Stability against breakup of charges (+3, −2, −1, −1) of masses (10, 1.5, 1, 1) in a plane

Four point charges move in a continuous plane, with H = Σ pᵢ²/2mᵢ + Σᵢ<ⱼ qᵢqⱼ/rᵢⱼ and ħ = 1. Particles 1 to 4 have charges +3, −2, −1, −1 and masses 10, 1.5, 1, 1. E is the bottom of the spectrum, at zero total momentum, with identical particles symmetric in space. Labels such as 12 name groups of particles. Is there a bound state, and by how much?

All bounds are rounded outwards (lower ones down, upper ones up). Percentages come from the printed numbers and, except the first trial function's, are rounded down.

By the HVZ theorem the continuum starts at the lowest breakup into two fragments. A trial energy proves binding only against lower bounds on those. A fragment with no attraction counts as 0, and a pair with attraction −g/r and ν = 1/mᵢ + 1/mⱼ has −2g²/ν. Triples are bounded below by a verified local energy (Barta) or by their pairs. Upper bounds come from Gaussians or from their own breakups. Rounded outwards:
12: g = 6, ν = 23/30, energy [−93.914, −93.913]
13, 14: g = 3, ν = 1.1, energy [−16.364, −16.363]
123, 124: [−96.675, −96.291], at least 2.5% below its pair 12
134: [−26.873, −26.815], at least 63% below its pair 13

The breakups, up to symmetry, are:
fragments | their charges | energy
123 + 4 | 0, −1 | [−96.675, −96.291]
12 + 34 | +1, −2 | [−93.914, −93.913]
134 + 2 | +1, −2 | [−26.873, −26.815]
13 + 24 | +2, −3 | [−16.364, −16.363]
234 + 1 | −4, +3 | 0
The lowest is 123 + 4.

A first trial function is exp(−Σ aᵢⱼrᵢⱼ²), with a₁₂ = 96, a₁₃ = a₁₄ = 0.57 and the rest zero. Its kinetic energy is Σaν ≈ (96 × 23/30 + 2 × 0.57 × 1.1) ≈ 74.9. Each ⟨1/r⟩ is √(2π/Ω), where Ω is the pair's resistance in a network of conductances aᵢⱼ: Ω₁₂ = 0.01042, Ω₁₃ = Ω₁₄ = 1.754, Ω₂₃ = Ω₂₄ = 1.765, Ω₃₄ = 3.509. The potential energy is −6 × 24.56 − 6 × 1.893 + 4 × 1.887 + 1.338 ≈ −149.8. The total, about −74.9, is 23% short of −96.675.

Sums of such Gaussians, symmetrized and with every aᵢⱼ locally optimized as a random search adds terms, under a growing cap on their widths, give in ball arithmetic the upper bounds U. Margins are relative, and rounded down.
Gaussians | U | margin below −96.675 | below −96.291 (no proof) | seconds
1 | −75.3 | −22.2% | −21.8% | 0.03
3 | −94.2 | −2.57% | −2.18% | 0.1
8 | −96.1 | −0.595% | −0.199% | 0.3
20 | −96.517 | −0.164% | 0.234% | 1
60 | −96.618 | −0.0590% | 0.339% | 2.3
200 | −96.629 | −0.0476% | 0.351% | 8.4

The best U is 0.34 below the fragments' own upper bound, but two upper bounds prove nothing. Binding stays unproved until 123 + 4 can be shown to lie above −96.629. A separate splitting of H into triples gives E ≥ −97.53, so the binding energy is at most 1.24.

In the last trial state (⟨1/r⟩ is rounded so as to raise the energy, and ⟨r⟩ is uncertified):
pairs | qᵢqⱼ | ⟨1/r⟩ | ⟨r⟩ | ⟨r⟩ of the pair alone
12 | −6 | 31.084 | 0.0646 | 0.0639
13, 14 | −3 | 3.4511 | 0.750 | 0.183
23, 24 | +2 | 3.1367 | 0.755 | –
34 | +1 | 1.4053 | 1.21 | –